The Lipkin–Meshkov–Glick model with 50 fermions: bounds from sums of squares

50 fermions occupy two 50-fold levels a distance 80 apart, in the multiplet of largest quasi-spin. They have the pair-scattering term −(S₊² + S₋²)/2, an exchange term −2 (S_x² + S_y²) and a one-body mixing −12 S_x. On the 51 states of S = 25, with [S_x, S_y] = iS_z,
H = −3 S_x² − S_y² − 12 S_x + 80 S_z.
Bound the lowest eigenvalue E.

Bounds are rounded outwards (lower ones down, upper ones up). Gaps and percentages come from the printed numbers, unless stated otherwise.

A coherent state along the unit vector n has ⟨S_x²⟩ = 612.5 n_x² + 12.5, so ⟨H⟩ = −1837.5 n_x² − 612.5 n_y² − 300 n_x + 2000 n_z − 50. At n = (√0.752991, 0, −0.497), E ≤ −2687.9461. At the unrounded minimum the curvatures of ⟨H⟩/S are 111.83 and 124.46, so harmonic fluctuations would lower its −2687.94647 by (√124.46 − √111.83)²/4, to −2688.03092 (uncertified). With m the projection on the unrounded best n, the states m = 24 and 23 lie 118 and 234 above m = 25, and |⟨25|H|23⟩| ≈ 4.51. Mixing m ≥ 23 gives E ≤ −2688.03408 and m ≥ 21 gives E ≤ −2688.03512.

Berezin–Lieb. H is an integral over coherent-state projectors, which resolve the identity, of a function found by S_x → 26 n_x and S_x² → 26·26.5 n_x² − 13. So E is at least that function's minimum on the sphere. The function is −2067 n_x² − 689 n_y² − 312 n_x + 2080 n_z + 52. Adding 2243.384 (n² − 1) and completing squares, E ≥ 52 − 2243.384 − 156²/176.384 − 1040²/2243.384 ≥ −2811.4845.

Real squares. Adding 3.268 times the Casimir S_x² + S_y² + S_z² = 650 gives H + 2124.2 = 0.268 S_x² + 2.268 S_y² + 3.268 S_z² − 12 S_x + 80 S_z. Completing each square, E ≥ −2124.2 − 6²/0.268 − 40²/3.268 ≥ −2748.1245. Equality would need the sharp values S_x ≈ 22.4, S_y = 0 and S_z ≈ −12.2, against ΔS_y ΔS_z ≥ |⟨S_x⟩|/2 ≈ 11.2.

Complex squares are positive too, and bring in the commutators:
A = 0.21572 S_x − 0.10143 iS_y − 4.679795, A†A = 0.0465351184 S_x² + 0.0102880449 S_y² − 2.0190507548 S_x + 0.0218804796 S_z + 21.900481242025,
B = 3.21572 S_z − 2.64041 iS_y + 39.949285, B†B = 6.9717649681 S_y² + 10.3408551184 S_z² − 8.4908192452 S_x + 256.9314295204 S_z + 1595.945372011225.
With 3.21572 times the Casimir,
H + 2090.218 = 0.21572 S_x² + 2.21572 S_y² + 3.21572 S_z² − 12 S_x + 80 S_z = A†A/0.21572 + B†B/3.21572 + r S_y² − 4.679795²/0.21572 − 39.949285²/3.21572,
where r = 2.21572 − 0.10143²/0.21572 − 2.64041²/3.21572 ≈ 2.2×10⁻⁶ > 0. So E ≥ −2090.218 − 4.679795²/0.21572 − 39.949285²/3.21572 ≥ −2688.03561.

Diagonalization gives E ≤ −2688.035128, which is about 0.0887 below the best coherent state's −2687.94647. Gaps are shares of that 0.0887. The ground state's unrounded moments give ⟨A†A/0.21572⟩ ≈ 0.00043, ⟨B†B/3.21572⟩ ≈ 1.3×10⁻⁵ and ⟨r S_y²⟩ ≈ 2.9×10⁻⁵. The harmonic estimate is too high by 4.7%. The best sums of squares of polynomials of degree d in the spin give these bounds, beside the (uncertified) moments of their dual solutions. Each row has its own certificate, which isn't printed, so d = 1 can beat the rounded squares above.
d | operators | E ≥ | gap | ⟨S_x²⟩ | ⟨S_y²⟩ | ⟨S_z²⟩ | ⟨S_x⟩ | ⟨S_z⟩ | time
1 | 4 | −2688.035572 | 0.50% | 473.55 | 13.21 | 163.24 | 21.69 | −12.42 | 20 ms
2 | 9 | −2688.035129 | 0.0011% | 473.55 | 13.21 | 163.24 | 21.69 | −12.42 | 50 ms
exact | – | −2688.035129 | – | 473.55 | 13.21 | 163.24 | 21.69 | −12.42 | –

For other spins, with the linear terms multiplied by S/25, the energy, that scale and each method's gap are below. The row S = 25 uses the figures above, and the others unrounded ones.
S | E ≤ | scale | Berezin–Lieb | real squares | d = 1 | d = 2
6 | −158.9108 | 0.00986 | 320772% | 144435% | 0.53% | ≤0.01%
25/2 | −677.5105 | 0.0366 | 172492% | 81866% | 0.81% | ≤0.01%
25 | −2688.0351 | 0.0887 | 139176% | 67745% | 0.50% | 0.0011%
50 | −10708.5893 | 0.193 | 126537% | 62392% | 0.27% | ≤0.01%
100 | −42747.7022 | 0.402 | 120912% | 60009% | 0.14% | ≤0.01%